A moment bootstrap for the Kondo–Hubbard model on the chain at n = 1

Spin-½ electrons move on an infinite one-dimensional lattice. Each site i also has a localized spin ½, labelled i′. The bonds are j–(j+1). Each site has two bonds.

  H = −Σ_bonds t T_ij + Σ_sites [(U/2) q_i² + J_K S_i·S_i′],

with T_ij = Σ_σ (c†_iσ c_jσ + h.c.), q_i = n_i − 1 and S_i the spin at i. Here t = 1, U = 3 and J_K = 0.5. There is n = 1 electron per site, and e is the ground-state energy per site. Which families of operators raise the lower bound on e most?

Bounds on e are rounded outwards (lower ones down, upper ones up). Gaps and percentages come from the rounded bounds.

For any operators O_a, the matrix ⟨O_a† O_b⟩ is positive semidefinite. The expectation values (moments) of a ground state averaged over the symmetries of H, particle–hole included, obey this. So the least energy of all symmetric moments that do, and that have the given density, is a lower bound, which a sum of squares certifies. The equation of motion
  [c_1↑, H] = −[c_0↑ + c_2↑] + 3(n_1↓ − ½) c_1↑ + 0.25(S_1′·σ c_1)↑
suggests which O to try, with σ the Pauli matrices.

Positive density matrices on single bonds, kept throughout, give e ≥ −1.4134. At that optimum the amplitudes g = ⟨c†_i↑ c_j↑⟩ around the unprimed orbital of a site have Σg² = 2 × 0.456² ≈ 0.416, above Pauli's limit ⟨n↑⟩(1 − ⟨n↑⟩) = 0.500 × 0.500 ≈ 0.250. Operators are taken from windows: those of radius 0 to 5, counted in bonds, around the sites 0 1 hold 2, 4, 6, 8, 10 and 12 sites. Taking as O every c_i and c†_i in the largest window gives −1.2487. That optimum has Σg² = 2 × 0.322² ≈ 0.207. The orbital is empty, spin up, spin down or doubly occupied with probabilities 0.080, 0.420, 0.420 and 0.080, for which Cauchy–Schwarz allows 0.420(√0.080 + √0.080)² ≈ 0.134, so no state has these moments. Adding b_iσ = (2n_i,−σ − 1)c_iσ and S_i′ c_i gives −0.8936. With windows of radius 0, 1, 2, 3 and 5 this bound is −1.4134, −0.9318, −0.8989, −0.8945 and −0.8936.

Upper bounds come from trial states. Uncorrelated sites, filled at random so as to minimize just the on-site terms, have energy −0.375. A Fermi sea among frozen local spins (hardly any net spin) gives e ≤ −0.6770. Matrix-product states of bond dimension 16, 40 and 100 give e ≤ −0.7860, −0.7896 and −0.7901. A gap is the distance from a lower bound to −0.7901, relative to the energy −0.375 + 0.7901 = 0.4151 gained over the uncorrelated sites.

Each round now tries every remaining family and keeps the best. One-site operators fill the window of radius 5, and the others that of radius 4, which has 9 bonds. Here a pair i, j is a bond; l is two bonds from i. Adjoints and all spin components are included, and an index may be primed. The 3-site ρ is the density matrix of the sites 0 1 2. A ground state also has ⟨[H, O]⟩ = 0, which is tried for number-conserving O of low degree whose equation needs no new moments. Each entry is the rise of the rounded lower bound, in percent of the distance 0.1035 from −0.8936 to the upper bound, and 0 stands for anything under 0.05.
family | new moments at first | round 1 | round 2 | round 3 | round 4 | round 5 | round 6
{n_i, n_i², S_i S_i′, S_i, c†_i c_j} | 148 | 8.3 | 2.2 | 1.4 | 2.3 | 1.5 | 1.4
{c_i c_i, c_i c_j} | 26 | 6.6 | 0.7 | 1.3 | 1.2 | 0 | 0
q_i c_j | 40 | 7.8 | 1.6 | 3.3 | 2.5 | 1.9 | kept
S_i c_j | 153 | 52.9 | kept | kept | kept | kept | kept
c†_i c_j c_j | 40 | 7.7 | 1.7 | 4.1 | 3.1 | kept | kept
S_i S_j | 223 | 0 | 0.7 | 0 | 0 | 0 | 0
q_i q_j | 9 | 0 | 0 | 0 | 0 | 0 | 0
c†_i c_l | 30 | 0 | 0 | 0 | 0 | 0 | 0
c_i c_l | 16 | 0 | 0 | 0 | 0 | 0 | 0
S_i c_l | 156 | 12.2 | 10.0 | 7.3 | kept | kept | kept
3-site ρ | 387 | 42.3 | 10.0 | kept | kept | kept | kept
⟨[H, O]⟩ = 0 | 0 | no equations | 0 | 0.4 | 0.2 | 0.5 | 1.0
Once 3-site ρ is in, the gain from c†_i c_j c_j grows from 1.7% to 4.1%. Once 3-site ρ is in, the gain from q_i c_j grows from 1.6% to 3.3%. Most of what 3-site ρ offered in round 1 is also supplied by S_i c_j. Most of what q_i c_j offered in round 1 is also supplied by S_i c_j.

In the ladder each row adds to those above it. The last columns are some uncertified means at one optimum. Sums and limits use their unrounded values.
added | moments | largest matrix | seconds for this solve alone | lower bound | gap | S_i·S_i′ | q_i² | T_ij | Σg² | its Cauchy–Schwarz limit
bonds only | 25 | 10 | <0.1 | −1.4134 | 150% | −0.119 | 0.313 | 1.823 | 0.416 | 0.215
c_i | 30 | 12 | <0.1 | −1.2487 | 110% | −0.401 | 0.160 | 1.288 | 0.207 | 0.134
{b_i, S_i′ c_i} | 60 | 36 | <0.1 | −0.8936 | 25% | −0.418 | 0.165 | 0.933 | 0.109 | 0.138
S_i c_j | 213 | 72 | 0.2 | −0.8389 | 12% | −0.371 | 0.206 | 0.962 | 0.116 | 0.164
3-site ρ | 583 | 72 | 2 | −0.8285 | 9.3% | −0.345 | 0.210 | 0.972 | 0.118 | 0.166
S_i c_l | 826 | 104 | 2 | −0.8209 | 7.4% | −0.351 | 0.210 | 0.960 | 0.115 | 0.166
c†_i c_j c_j | 914 | 122 | 3 | −0.8177 | 6.6% | −0.349 | 0.211 | 0.960 | 0.115 | 0.167
q_i c_j | 1016 | 140 | 3 | −0.8157 | 6.2% | −0.348 | 0.213 | 0.961 | 0.115 | 0.167
{n_i, n_i², S_i S_i′, S_i, c†_i c_j} | 1143 | 140 | 4 | −0.8143 | 5.8% | −0.345 | 0.213 | 0.962 | 0.116 | 0.168
all the others at once | 1668 | 140 | 5 | −0.8118 | 5.2% | −0.348 | 0.215 | 0.960 | 0.115 | 0.169
A spin with two neighbours has Σ_j S_i·S_j ≥ −1. In the row 'c_i', the unprimed orbital of a site holds a spin with probability 0.840, which allows −0.840, yet the sum is −0.876. The later rows respect this to 0.01 on that orbital.

From the bound −0.8143 after round 6, leaving out {b_i, S_i′ c_i} costs 0.0365; c_i costs 0.0203; S_i c_j costs 0.0121; 3-site ρ costs 0.0078; S_i c_l costs 0.0061; c†_i c_j c_j costs 0.0028; q_i c_j costs 0.0018; {n_i, n_i², S_i S_i′, S_i, c†_i c_j} costs 0.0014.

The gap 0.0217 of the best bound splits among the terms of H by the difference of their uncertified means:
term | coefficient per site | mean in the bound | in the best trial state | part of the gap
S_i·S_i′ | 0.5 | −0.3476 | −0.3605 | −0.006
q_i² | 1.5 | 0.2149 | 0.2114 | −0.005
T_ij | −1 | 0.9603 | 0.9270 | 0.033

Result: −0.8118 ≤ e ≤ −0.7901, a gap of 5.2%. The best mean-field energy found, −0.6770, is too high by 0.1131 to 0.1348.